A Jastrow factor for the transverse-field Ising model on an infinite decorated chain of three sites per cell

Each site has a spin ½ with Pauli matrices X, Y, Z, and a string is a product of these. H is the sum of h over all shifts of the site numbers by multiples of 3. Enclose the ground-state energy per cell, e₀, for
  (a) h = −Z₁Z₂ − 4Z₁Z₃ − Z₁Z₅ − 2Z₃Z₆ − X₁ − X₂ − 2X₃
  (b) h = −3Z₁Z₂ + 2Z₁Z₃ − Z₁Z₅ − Z₃Z₆ − X₁ − X₂ − 5X₃
  (c) h = −2Z₁Z₂ − 3Z₁Z₃ − 2Z₁Z₅ − 2Z₃Z₆ − X₁ − X₂ − X₃

Bounds are rounded outwards (lower ones down, upper ones up). Percentages come from the rounded numbers as printed.

(a) Call a bond broken if its ZZ term is positive, and let ψ be the product of a factor x for each broken bond. No off-diagonal element of H is positive, so the least value of Hψ/ψ is a lower bound (Barta). Flipping a spin multiplies ψ by x for each of its bonds that breaks, and by 1/x for each that heals. Divide the size of each ZZ coupling into shares for its first and second site. Then Hψ/ψ is a sum over sites of a field term, the coefficient of X times those factors, and a bond term, the shares of the broken bonds minus those of the others. Each site can be minimized separately. Take
bond | x | shares of its two sites
1–2 | 3/5 | 1/2, 1/2
1–3 | 3/5 | 3/2, 5/2
1–5 | 3/5 | 1/4, 3/4
3–6 | 3/5 | 1, 1
Each line names a site's bonds, up to shifts, and gives its field term plus its bond term for every pattern, in binary order with 1 for broken (00, 01, 10, 11 for two bonds):
  site 1 (1–2, 1–3, 1–5), x = (3/5, 3/5, 3/5), shares (1/2, 3/2, 1/4): −27/125 − 9/4, −3/5 − 7/4, −3/5 + 3/4, −5/3 + 5/4, −3/5 − 5/4, −5/3 − 3/4, −5/3 + 7/4, −125/27 + 9/4; least −1233/500
  site 2 (1–5, 1–2), x = (3/5, 3/5), shares (3/4, 1/2): −9/25 − 5/4, −1 − 1/4, −1 + 1/4, −25/9 + 5/4; least −161/100
  site 3 (3–6, 1–3, 3–6), x = (3/5, 3/5, 3/5), shares (1, 5/2, 1): −54/125 − 9/2, −6/5 − 5/2, −6/5 + 1/2, −10/3 + 5/2, −6/5 − 5/2, −10/3 − 1/2, −10/3 + 5/2, −250/27 + 9/2; least −1233/250
So e₀ ≥ −1233/500 − 161/100 − 1233/250 = −9.008.

For an upper bound, take these blocks side by side (unnormalized, with Z = 1 on ↑), repeated every three sites:
  7|↑⟩ + |↓⟩ on site 1, with ⟨X₁⟩ = 7/25, ⟨Z₁⟩ = 24/25
  4|↑⟩ + |↓⟩ on site 2, with ⟨X₂⟩ = 8/17, ⟨Z₂⟩ = 15/17
  7|↑⟩ + |↓⟩ on site 3, with ⟨X₃⟩ = 7/25, ⟨Z₃⟩ = 24/25
A term's mean is the product of its parts' means in the blocks. This gives ⟨h⟩ = −(24/25)·(15/17) − 4·(24/25)·(24/25) − (24/25)·(15/17) − 2·(24/25)·(24/25) − 7/25 − 8/17 − 2·(7/25) ≤ −8.5343.

Hence −9.008 ≤ e₀ ≤ −8.5343, a gap of 5.6% of the trial energy's depth below the spectrum's mean (at 0). A ring of 12 sites gives −8.576 (uncertified).

(b) Take
bond | x | shares of its two sites
1–2 | 1/2 | 3/2, 3/2
1–3 | 3/4 | 0, 2
1–5 | 3/5 | 3/4, 1/4
3–6 | 7/8 | 1/2, 1/2
The site terms are
  site 1 (1–2, 1–3, 1–5), x = (1/2, 3/4, 3/5), shares (3/2, 0, 3/4): −9/40 − 9/4, −5/8 − 3/4, −2/5 − 9/4, −10/9 − 3/4, −9/10 + 3/4, −5/2 + 9/4, −8/5 + 3/4, −40/9 + 9/4; least −53/20
  site 2 (1–5, 1–2), x = (3/5, 1/2), shares (1/4, 3/2): −3/10 − 7/4, −6/5 + 5/4, −5/6 − 5/4, −10/3 + 7/4; least −25/12
  site 3 (3–6, 1–3, 3–6), x = (7/8, 3/4, 7/8), shares (1/2, 2, 1/2): −735/256 − 3, −15/4 − 2, −245/48 + 1, −20/3 + 2, −15/4 − 2, −240/49 − 1, −20/3 + 2, −1280/147 + 3; least −289/49
So e₀ ≥ −53/20 − 25/12 − 289/49 = −7814/735 ≥ −10.6313.

For an upper bound, take these blocks side by side, repeated every three sites:
  7|↑↑⟩ + |↑↓⟩ + |↓↑⟩ on sites 1 and 2, with ⟨X₁⟩ = ⟨X₂⟩ = 14/51, ⟨Z₁⟩ = ⟨Z₂⟩ = 49/51, ⟨Z₁Z₂⟩ = 47/51
  3|↑⟩ + 5|↓⟩ on site 3, with ⟨X₃⟩ = 15/17, ⟨Z₃⟩ = −8/17
This gives ⟨h⟩ = −3·(47/51) + 2·(49/51)·(−8/17) − (49/51)·(49/51) − (−8/17)·(−8/17) − 14/51 − 14/51 − 5·(15/17) ≤ −9.7743.

Hence −10.6313 ≤ e₀ ≤ −9.7743, a gap of 8.8% of the trial energy's depth below the spectrum's mean (at 0). A ring of 12 sites gives −9.844.

(c) Take
bond | x | shares of its two sites
1–2 | 1/2 | 3/4, 5/4
1–3 | 2/3 | 7/4, 5/4
1–5 | 1/2 | 3/4, 5/4
3–6 | 1/2 | 1, 1
The site terms are
  site 1 (1–2, 1–3, 1–5), x = (1/2, 2/3, 1/2), shares (3/4, 7/4, 3/4): −1/6 − 13/4, −2/3 − 7/4, −3/8 + 1/4, −3/2 + 7/4, −2/3 − 7/4, −8/3 − 1/4, −3/2 + 7/4, −6 + 13/4; least −41/12
  site 2 (1–5, 1–2), x = (1/2, 1/2), shares (5/4, 5/4): −1/4 − 5/2, −1, −1, −4 + 5/2; least −11/4
  site 3 (3–6, 1–3, 3–6), x = (1/2, 2/3, 1/2), shares (1, 5/4, 1): −1/6 − 13/4, −2/3 − 5/4, −3/8 − 3/4, −3/2 + 5/4, −2/3 − 5/4, −8/3 + 3/4, −3/2 + 5/4, −6 + 13/4; least −41/12
So e₀ ≥ −41/12 − 11/4 − 41/12 = −115/12 ≥ −9.5834.

For an upper bound, take the state, repeated every three sites:
  |↑↓↓⟩ + |↓↑↓⟩ + |↓↓↑⟩ + 7|↓↓↓⟩ on sites 1, 2 and 3, with ⟨X₁⟩ = ⟨X₂⟩ = ⟨X₃⟩ = 7/26, ⟨Z₁⟩ = ⟨Z₂⟩ = ⟨Z₃⟩ = −25/26, ⟨Z₁Z₂⟩ = ⟨Z₁Z₃⟩ = 12/13
This gives ⟨h⟩ = −2·(12/13) − 3·(12/13) − 2·(−25/26)·(−25/26) − 2·(−25/26)·(−25/26) − 7/26 − 7/26 − 7/26 = −3083/338 ≤ −9.1213.

Hence −9.5834 ≤ e₀ ≤ −9.1213, a gap of 5.1% of the trial energy's depth below the spectrum's mean (at 0). A ring of 12 sites gives −9.268.